The spin of five strongly repelling electrons on a six-site cluster with 10 bonds

The six sites have one orbital each, and the 10 bonds are 1–2–3–4–5–6, 1–3, 1–4, 2–5, 2–6 and 4–6. The Hamiltonian is H = −t Σ hᵢⱼ + U Σ nᵢ↑nᵢ↓, where hᵢⱼ = Σσ (c†ᵢσ cⱼσ + h.c.) hops along a bond. Here t = 1, so energies are in units of t.

This finite Hubbard model holds five electrons, and E(S) is its lowest energy with total spin S. Which spin does the ground state have at large U, and from which U on can that be proved?

Each U that suffices for the proof is rounded up, as are bounds marked ≤. Ratios come from the printed numbers.

The one-electron levels are −3.3723, −1, 0, 1 (twice) and 2.3723. The fully polarized state fills the lowest five, for an energy of −2.3723 at any U. There is one hole, and the product of the matrix elements −t is negative around the loop through sites 1, 2 and 3, so Nagaoka's sign condition fails. Let T be the hopping, P project on states with no doubly occupied site, and Q = 1 − P. At U = ∞ only PTP is left.

S | multiplets in P | in Q | lowest of T | lowest of PTP
1/2 | 30 | 180 | −8.7446 | −3.0000
3/2 | 24 | 60 | −6.7446 | −2.7637
5/2 | 6 | 0 | −2.3723 | −2.3723

The doublet wins at U = ∞, and since that state feels no repulsion, its energy E* ≈ −3.0000 is an upper bound at every U. For another spin, let γ be the height of PTP above E*, and κ the depth of T below E*, so that Q(H − E*)Q ≥ U − κ. With B = QTP, the Schur complement shows that this spin lies above E* once U > κ + ‖B(PTP − E*)⁻¹B†‖, and more crudely once U > κ + ‖B‖²/γ. For S = 3/2 the crude value is about 3.7446 + 15.00/0.2363. Keeping all of QHQ gives the exact U at which the spin passes E*. Each value is rounded up and verified (0.01 s in all), and covers every larger U. S = 5/2 has no states in Q, and stays above E*.

S | κ | γ | ‖B‖² | U that suffices: crude | with the resolvent | with all of QHQ
3/2 | 3.7446 | 0.2363 | 15.00 | 67.3 | 51.9 | 46.9

So the ground state is a doublet for every U ≥ 46.9. The crude test asks for 1.43 times that, and the resolvent for 1.11 times. The doublet's own energy is lower at finite U, and an upper bound found at one U holds for all smaller U. Using it in place of E* extends the proof a step at a time.

from U | E(1/2) ≤ | first other spin to reach it | proved down to U
46.9 | −3.4085 | 3/2 | 16.6
16.6 | −4.0941 | 3/2 | 7.32
7.32 | −5.1645 | 3/2 | 2.98
2.98 | −6.6452 | 3/2 | 0.15
0.15 | −8.6081 | none | 0

Together these prove S = 1/2 for all U ≥ 0. Uncertified values of E(S) − E*, for the spins that depend on U, are:

U | S = 1/2 | S = 3/2
1 | −4.901 | −3.118
2 | −4.204 | −2.588
5 | −2.797 | −1.534
10 | −1.698 | −0.786
20 | −0.922 | −0.304
50 | −0.384 | 0.015
100 | −0.194 | 0.125

Other electron numbers N < 6 go the same way.

N | E* | other S | κ | γ | ‖B‖² | U with the resolvent | with all of QHQ
2 | −5.4842 (S = 0) | 1 | −1.1119 | 1.1119 | 0.00 | 0 | 0
3 | −5.3912 (S = 1/2) | 3/2 | −1.0189 | 1.0189 | 0.00 | 0 | 0
4 | −4.4826 (S = 0) | 1 | 3.2620 | 0.4826 | 15.72 | 33 | 28.3
4 | the same | 2 | −1.1103 | 1.1103 | 0.00 | 0 | 0